Anticommuting sets for the transverse-field Ising model on an open chain of five sites

Each site has a spin ½ with Pauli matrices X, Y, Z, and a string is a product of these. Enclose the lowest eigenvalue E₀ of
  (a) H = −2Z₁Z₂ − Z₂Z₃ − 2Z₃Z₄ − Z₄Z₅ − 4X₁ − 4X₂ − 4X₃ − X₄ − 2X₅
  (b) H = 2Z₁Z₂ + 2Z₂Z₃ + 2Z₃Z₄ + 2Z₄Z₅ − X₁ − 3X₂ − X₃ − 3X₄ − X₅

Bounds are rounded outwards (lower ones down, upper ones up). Percentages come from the rounded numbers as printed.

(a) Giving each term its own lowest eigenvalue, E₀ ≥ −21. These terms anticommute:
  Z₁Z₂ with X₁, X₂
  Z₂Z₃ with X₂, X₃
  Z₃Z₄ with X₃, X₄
  Z₄Z₅ with X₄, X₅
A sum Σ aP of mutually anticommuting strings squares to Σ a², so it is at least −√(Σ a²). Splitting the terms into such groups,
  −4X₁ − 2Z₁Z₂ ≥ −√(16 + 4) = −2√5
  −4X₂ − Z₂Z₃ ≥ −√(16 + 1) = −√17
  −4X₃ − 2Z₃Z₄ ≥ −√(16 + 4) = −2√5
  −2X₅ − Z₄Z₅ ≥ −√(4 + 1) = −√5
  −X₄ ≥ −1
and E₀ ≥ −1 − 5√5 − √17 ≥ −16.3035.

Putting a = ⟨P⟩ gives Σ⟨P⟩² ≤ 1 on any such set. These inequalities can be added with weights, even where the sets overlap. The weighted sets
  4 × {Z₁Z₂, X₁}
  1 × {Z₁Z₂, X₂}
  3 × {Z₂Z₃, X₂}
  4 × {Z₃Z₄, X₃}
  1 × {Z₃Z₄, X₄}
  2 × {Z₄Z₅, X₅}
add up to 5⟨Z₁Z₂⟩² + 3⟨Z₂Z₃⟩² + 5⟨Z₃Z₄⟩² + 2⟨Z₄Z₅⟩² + 4⟨X₁⟩² + 4⟨X₂⟩² + 4⟨X₃⟩² + ⟨X₄⟩² + 2⟨X₅⟩² ≤ 15. By Cauchy–Schwarz, with each squared coupling divided by its coefficient in that sum,
  ⟨H⟩² ≤ 15·(4/5 + 1/3 + 4/5 + 1/2 + 16/4 + 16/4 + 16/4 + 1 + 4/2) = 523/2,
so E₀ ≥ −√1046/2 ≥ −16.1710.

For an upper bound, take these blocks side by side (unnormalized, with Z = 1 on ↑):
  4|↑↑⟩ + 3|↑↓⟩ + 3|↓↑⟩ + 4|↓↓⟩ on sites 1 and 2, with ⟨X₁⟩ = ⟨X₂⟩ = 24/25, ⟨Z₂⟩ = 0, ⟨Z₁Z₂⟩ = 7/25
  6|↑↑↑⟩ + 4|↑↑↓⟩ + 3|↑↓↑⟩ + 4|↑↓↓⟩ + 4|↓↑↑⟩ + 3|↓↑↓⟩ + 4|↓↓↑⟩ + 6|↓↓↓⟩ on sites 3, 4 and 5, with ⟨X₃⟩ = ⟨X₅⟩ = 72/77, ⟨Z₃⟩ = 0, ⟨X₄⟩ = 68/77, ⟨Z₃Z₄⟩ = ⟨Z₄Z₅⟩ = 27/77
A term's mean is the product of its parts' means in the blocks. This gives ⟨H⟩ = −2·(7/25) − 2·(27/77) − 27/77 − 4·(24/25) − 4·(24/25) − 4·(72/77) − 68/77 − 2·(72/77) = −4341/275 ≤ −15.7854.

Hence −16.1710 ≤ E₀ ≤ −15.7854, a gap of 2.4% of the trial energy's depth below the spectrum's mean (at 0). Numerically (uncertified) E₀ ≈ −15.8694, so the lower bound has 78% of the slack. In the numerical ground state the sets have Σ⟨P⟩² ≈ 1.00, 0.98, 0.94, 0.99, 0.91, 1.00. Equality in the bound would need, among other things, ⟨Z₁Z₂⟩ ≈ 0.37, ⟨Z₂Z₃⟩ ≈ 0.31 and ⟨Z₄Z₅⟩ ≈ 0.46, where that state has 0.25, 0.14 and 0.33.

(b) Term by term, E₀ ≥ −17. Grouping the terms,
  −3X₂ + 2Z₁Z₂ ≥ −√(9 + 4) = −√13
  −X₃ + 2Z₂Z₃ ≥ −√(1 + 4) = −√5
  −3X₄ + 2Z₃Z₄ ≥ −√(9 + 4) = −√13
  −X₅ + 2Z₄Z₅ ≥ −√(1 + 4) = −√5
  −X₁ ≥ −1
and E₀ ≥ −1 − 2√5 − 2√13 ≥ −12.6833.

The weighted sets
  2 × {Z₁Z₂, X₁}
  3 × {Z₁Z₂, X₂}
  4 × {Z₂Z₃, X₂}
  1 × {Z₂Z₃, X₃}
  1 × {Z₃Z₄, X₃}
  4 × {Z₃Z₄, X₄}
  3 × {Z₄Z₅, X₄}
  2 × {Z₄Z₅, X₅}
add up to 5⟨Z₁Z₂⟩² + 5⟨Z₂Z₃⟩² + 5⟨Z₃Z₄⟩² + 5⟨Z₄Z₅⟩² + 2⟨X₁⟩² + 7⟨X₂⟩² + 2⟨X₃⟩² + 7⟨X₄⟩² + 2⟨X₅⟩² ≤ 20. By Cauchy–Schwarz,
  ⟨H⟩² ≤ 20·(4/5 + 4/5 + 4/5 + 4/5 + 1/2 + 9/7 + 1/2 + 9/7 + 1/2) = 1018/7,
so E₀ ≥ −12.0594.

For an upper bound, start from the state with X₁ = X₂ = X₃ = X₄ = X₅ = 1. With c = cos θ and s = sin θ, U = exp(iθG/2) has U†PU = cP + i·sPG if P anticommutes with G. Apply U in turn for
  G = Y₁Z₂, c₁ = 15/17, s₁ = −8/17
  G = Z₂Y₃, c₂ = 15/17, s₂ = −8/17
  G = Z₃Y₄, c₃ = 15/17, s₃ = −8/17
  G = Z₄Y₅, c₄ = 15/17, s₄ = −8/17
Only products of the fixed strings have nonzero means in the starting state, so ⟨Z₁Z₂⟩ = s₁ = −8/17, ⟨Z₂Z₃⟩ = s₂ = −8/17, ⟨Z₃Z₄⟩ = s₃ = −8/17, ⟨Z₄Z₅⟩ = s₄ = −8/17, ⟨X₁⟩ = c₁ = 15/17, ⟨X₂⟩ = c₁c₂ = 225/289, ⟨X₃⟩ = c₂c₃ = 225/289, ⟨X₄⟩ = c₃c₄ = 225/289, ⟨X₅⟩ = c₄ = 15/17. This gives ⟨H⟩ = 2·(−8/17) + 2·(−8/17) + 2·(−8/17) + 2·(−8/17) − 15/17 − 3·(225/289) − 225/289 − 3·(225/289) − 15/17 = −3173/289 ≤ −10.9792.

Hence −12.0594 ≤ E₀ ≤ −10.9792, a gap of 9.8% of the trial energy's depth below the spectrum's mean (at 0). Numerically E₀ ≈ −11.2044, so the lower bound has 79% of the slack. In the ground state the sets have Σ⟨P⟩² ≈ 0.91, 0.87, 0.89, 0.73, 0.73, 0.89, 0.87, 0.91. Equality in the bound would need, among other things, ⟨X₃⟩ ≈ 0.83, ⟨Z₁Z₂⟩ ≈ −0.66 and ⟨Z₄Z₅⟩ ≈ −0.66, where that state has 0.61, −0.57 and −0.57.